Ground-state bootstrap of a Kerr oscillator and one linear mode

Bosonic modes a and b have, with no cut-off on the number of quanta,
  H = a†²a² − 4a†a + 4b†b + 0.5(a†b + b†a).
Bound its lowest eigenvalue E₀ on both sides.

Bounds, including derived ones, are rounded outwards (lower ones down, upper ones up). Widths, growth factors and percentages come from the printed numbers.

H conserves a†a + b†b. Means are taken in a ground state, averaged over all phase rotations that fix H and complex conjugation, so they are real. The equations of motion are
  [a, H] = 2a†a² − 4a + 0.5b
  [b, H] = 0.5a + 4b
Stationarity, ⟨[O, H]⟩ = 0, gives
  O = a†b: −2⟨a†b†a²⟩ + 0.5⟨a†a⟩ + 8⟨b†a⟩ − 0.5⟨b†b⟩ = 0
No operator lowers the ground energy, so ⟨O†[H, O]⟩ ≥ 0:
  O = a: −2⟨a†²a²⟩ + 4⟨a†a⟩ − 0.5⟨b†a⟩ ≥ 0
  O = a†: 2⟨a†²a²⟩ + 0.5⟨b†a⟩ − 4 ≥ 0
  O = b: −0.5⟨b†a⟩ − 4⟨b†b⟩ ≥ 0
  O = b†: 0.5⟨b†a⟩ + 4⟨b†b⟩ + 4 ≥ 0
  O = a†a: −0.5⟨b†a⟩ ≥ 0
  O = a†b: 2⟨a†²b†a²b⟩ − 0.5⟨a†b†a²⟩ − 4⟨a†b†ab⟩ + 0.5⟨b†²ab⟩ − 0.5⟨b†a⟩ − 8⟨b†b⟩ ≥ 0

A product of two consecutive integers is nonnegative, so it may be subtracted:
  H − 0.0036(a†a − 1)(a†a − 2) − 0.961(a†a − 2)(a†a − 3) − 0.0354(a†a − 3)(a†a − 4) = 0.0636a†a + 0.5(a†b + b†a) + 4b†b − 6.198
This equals −6.198 + v†Gv, where the positive pivots of G's Gaussian elimination show that it is a sum of squares:
  v = (b, a), G = [4, 0.5; 0.5, 0.0636], pivots ≈ 4.0, 0.0011
So E₀ ≥ −6.198. With squares only, the optimum has ⟨(a†a − 2)(a†a − 3)⟩ = −0.25, which no whole number of quanta allows. Imposing (a†a − 1)(a†a − 2) ≥ 0, (a†a − 2)(a†a − 3) ≥ 0 and (a†a − 3)(a†a − 4) ≥ 0, chosen near the mean number of quanta that diagonalization gives, closes 98% of its distance from the best upper bound found below.

By themselves, squares O†O with O above weight 2 add nothing, since their leading terms can't cancel. They count in the rows that impose both ⟨O†O⟩ ≥ 0 and ⟨O†[H, O]⟩ ≥ 0, which do not use the products. The weights are 1 for a and 2 for b. The table has the least and greatest ⟨H⟩ that the constraints allow, for all O up to a weight, from exactly checked semidefinite duals. The width between them is relative to 2.06, the best upper bound's gain over the best coherent state, whose energy is about −4.126.

constraints | free moments | lower | upper | width | seconds
squares only | 4 | −6.408 | none | — | 0.03
squares and such products | 4 | −6.1876 | none | — | 0.04
both, weight 2 | 5 | −6.408 | −2.06 | 2.1 | 0.08
both, weight 3 | 9 | −6.38 | −6.07 | 0.15 | 0.1
both, weight 4 | 14 | −6.201 | −6.131 | 0.034 | 0.2
both, weight 5 | 19 | −6.18359845 | −6.18359844 | 4.9×10⁻⁹ | 0.5

A trial state with 30 oscillator states a mode gives E₀ ≤ −6.18359844. With constraints left out at weight 4, each bound's distance from the opposite end of the best interval, [−6.18359845, −6.18359844], grows by the factor in brackets:

restriction | lower | upper
O above weight 2 only annihilates | −6.408 (×13) | −2.06 (×78)
O above weight 2 has at most one creation operator | −6.202 (×1.1) | −2.08 (×78)
no O above weight 2 mixes modes | −6.274 (×5.2) | −6.07 (×2.2)
⟨O†[H, O]⟩ ≥ 0 only to weight 3, stationarity kept | −6.227 (×2.5) | −6.07 (×2.2)
⟨O†O⟩ only to weight 3 | −6.34 (×9.0) | −6.131 (×1.0)

With ⟨H⟩ at most the trial state's energy, the constraints bound other means, beside uncertified values.

mean of | certified at weight 4 | an optimum with squares only
a†a | [2.58, 2.96] | 2.53
b†b | [0.031, 0.044] | 0.040
a†²a² | [4.3, 5.9] | 3.88
a†b + b†a | [−0.72, −0.56] | −0.63
a†b†ab | [0.057, 0.087] | not fixed

The best coherent state, rounded to a = 1.4 and b = −0.2, gives E₀ ≤ −4.118. On the Fock states |1, 2⟩, |2, 1⟩, |3, 0⟩,
  H = [4, 1, 0; 1, −2, 0.5√3; 0, 0.5√3, −6],
and the vector (0.02, −0.21, 1) gives E₀ ≤ −6.18356. The ratio ⟨a†²a²⟩/⟨a†a⟩² is in [0.49, 0.89], so the number distribution is narrower than Poisson's.